Testing a bound from the variance for a well between two plateaus

(a) A particle on the line has H = −d²/dx² + V with V = 20 tanh⁴x + 2 tanh²x + (1/2) tanh x (ħ²/2m = 1). E₀ is its lowest energy. Put t = tanh x ∈ (−1, 1), so that t′ = 1 − t² and V = 20t⁴ + 2t² + t/2, which tends to 43/2 on the left and 45/2 on the right. The state ψ = φ = sech³x has mean energy η and variance σ². Let C = η − σ. Prove or refute the claim E₀ ≥ C.
(b) A particle on the line has H = −d²/dx² + V with V = 36 tanh⁴x + 2 tanh²x + (1/2) tanh x (ħ²/2m = 1). Put t = tanh x ∈ (−1, 1), so that t′ = 1 − t² and V = 36t⁴ + 2t² + t/2, which tends to 75/2 on the left and 77/2 on the right. The state ψ = φ = sech⁴x has mean energy η and variance σ². The rest is as in (a).
(c) A particle on the line has H = −d²/dx² + V with V = 60 tanh⁴x + 2 tanh²x + (1/2) tanh x (ħ²/2m = 1). Put t = tanh x ∈ (−1, 1), so that t′ = 1 − t² and V = 60t⁴ + 2t² + t/2, which tends to 123/2 on the left and 125/2 on the right. The state ψ = φ = sech⁵x has mean energy η and variance σ². The rest is as in (a).

Bounds are rounded outwards (lower ones down, upper ones up), energy variances are rounded up, and in the proof C is rounded towards E₀. Gaps and percentages come from the rounded numbers as printed.

(a) For ψ = φ = sech³x, (H − 3)ψ = (20t⁴ − 10t² + t/2)φ. Averaging over the normalized φ², (n + 6)⟨tⁿ⁺¹⟩ = n⟨tⁿ⁻¹⟩, so ⟨t⟩ = 0, ⟨t²⟩ = 1/7, ⟨t³⟩ = 0, ⟨t⁴⟩ = 1/21, ⟨t⁵⟩ = 0, ⟨t⁶⟩ = 5/231 and ⟨t⁸⟩ = 5/429. Then
  (ψ, (H − 3)ψ) = ⟨20t⁴ − 10t² + t/2⟩ = 20/21 − 10/7 = −10/21
  ‖(H − 3)ψ‖² = ⟨400t⁸ − 400t⁶ + 20t⁵ + 100t⁴ − 10t³ + t²/4⟩ = 2000/429 − 2000/231 + 100/21 + 1/28 = 9629/12012
so η = 3 − 10/21 = 53/21 and σ² = 9629/12012 − (10/21)² < 0.575. Exactly, σ² = 145009/252252, so C = 53/21 − √(145009/252252) < 1.766. Some point of the spectrum lies within σ of η, but it need not be the lowest.

For real W(x), integrating ‖ψ′ + Wψ‖² by parts gives H = A†A + U, with A = d/dx + W and U = V + W′ − W². As A†A ≥ 0, E₀ ≥ inf U, and a number lies under U if the difference can be written with no negative term. With W = bt³ + at, U = −b²t⁶ + (−2ab − 3b + 20)t⁴ + (−a² − a + 3b + 2)t² + t/2 + a, and inf U is largest near a = 2.40 and b = 1.99. For W = 2t³ + 7t/3,
  W′ = −6t⁴ + 11t²/3 + 7/3 and W² = 4t⁶ + 28t⁴/3 + 49t²/9
  U = −4t⁶ + 14t⁴/3 + 2t²/9 + t/2 + 7/3
  U − 11/5 = −4t⁶ + 14t⁴/3 + 2t²/9 + t/2 + 2/15 = (t + 1/3)²[(t + 1)[(1 − t)[4(t − 1/3)² + 2/9] + 4/27] + 35/162] + (1/2)(t + 5/54)² + 47/3240 ≥ 0
so E₀ ≥ 11/5 = 2.2. That exceeds C, so the claim is true here. From above, E₀ ≤ η.

So 2.200 ≤ E₀ ≤ 2.524, a gap of 13% of the zero-point energy (2.52). Numerically (uncertified) E₀ ≈ 2.4899. On the same scale the lower bound misses it by 12%, and the upper by 1.4%. C ≈ 1.7656 lies below the numerical E₀ by 29% of that scale. The next level is near 7.98, against η ≈ 2.52.

(b) For ψ = φ = sech⁴x, (H − 4)ψ = (36t⁴ − 18t² + t/2)φ. Averaging over the normalized φ², (n + 8)⟨tⁿ⁺¹⟩ = n⟨tⁿ⁻¹⟩, so ⟨t⟩ = 0, ⟨t²⟩ = 1/9, ⟨t³⟩ = 0, ⟨t⁴⟩ = 1/33, ⟨t⁵⟩ = 0, ⟨t⁶⟩ = 5/429 and ⟨t⁸⟩ = 7/1287. Then
  (ψ, (H − 4)ψ) = ⟨36t⁴ − 18t² + t/2⟩ = 12/11 − 2 = −10/11
  ‖(H − 4)ψ‖² = ⟨1296t⁸ − 1296t⁶ + 36t⁵ + 324t⁴ − 18t³ + t²/4⟩ = 1008/143 − 2160/143 + 108/11 + 1/36 = 9215/5148
so η = 4 − 10/11 = 34/11 and σ² = 9215/5148 − (10/11)² < 0.964. Exactly, σ² = 54565/56628, so C = 34/11 − √(54565/56628) < 2.1093.

With W = at, U = 36t⁴ + (−a² − a + 2)t² + t/2 + a, and inf U is largest near a = 2.96. For W = 35t/12,
  W′ = 35/12 − 35t²/12 and W² = 1225t²/144
  U = 36t⁴ − 1357t²/144 + t/2 + 35/12
  U − 423/200 = 36t⁴ − 1357t²/144 + t/2 + 481/600 = (t + 3/8)²[36(t − 3/8)² + 4993/9792] + (625/3264)(t + 307/1000)² ≥ 0
so E₀ ≥ 423/200 = 2.115. That exceeds C, so the claim is true here. From above, E₀ ≤ η.

So 2.1150 ≤ E₀ ≤ 3.0910, a gap of 32% of the zero-point energy (3.08). Numerically (uncertified) E₀ ≈ 3.05556. On the same scale the lower bound misses it by 31%, and the upper by 1.2%. C ≈ 2.10929 lies below the numerical E₀ by 31% of that scale. The next level is near 10.1, against η ≈ 3.09.

(c) For ψ = φ = sech⁵x, (H − 5)ψ = (60t⁴ − 28t² + t/2)φ. Averaging over the normalized φ², (n + 10)⟨tⁿ⁺¹⟩ = n⟨tⁿ⁻¹⟩, so ⟨t⟩ = 0, ⟨t²⟩ = 1/11, ⟨t³⟩ = 0, ⟨t⁴⟩ = 3/143, ⟨t⁵⟩ = 0, ⟨t⁶⟩ = 1/143 and ⟨t⁸⟩ = 7/2431. Then
  (ψ, (H − 5)ψ) = ⟨60t⁴ − 28t² + t/2⟩ = 180/143 − 28/11 = −184/143
  ‖(H − 5)ψ‖² = ⟨3600t⁸ − 3360t⁶ + 60t⁵ + 784t⁴ − 28t³ + t²/4⟩ = 25200/2431 − 3360/143 + 2352/143 + 1/44 = 32477/9724
so η = 5 − 184/143 = 531/143 and σ² = 32477/9724 − (184/143)² < 1.69. Exactly, σ² = 2342003/1390532, so C = 531/143 − √(2342003/1390532) < 2.416.

With W = at, U = 60t⁴ + (−a² − a + 2)t² + t/2 + a, and inf U is largest near a = 3.55. For W = 7t/2,
  W′ = 7/2 − 7t²/2 and W² = 49t²/4
  U = 60t⁴ − 55t²/4 + t/2 + 7/2
  U − 5/2 = 60t⁴ − 55t²/4 + t/2 + 1 = 60(t² − 1/8)² + (5/4)(t + 1/5)² + 1/80 ≥ 0
so E₀ ≥ 5/2 = 2.5. That exceeds C, so the claim is true here. From above, E₀ ≤ η.

So 2.500 ≤ E₀ ≤ 3.714, a gap of 33% of the zero-point energy (3.69). Numerically (uncertified) E₀ ≈ 3.6638. On the same scale the lower bound misses it by 32%, and the upper by 1.4%. C ≈ 2.4155 lies below the numerical E₀ by 34% of that scale. The next level is near 12.3, against η ≈ 3.71.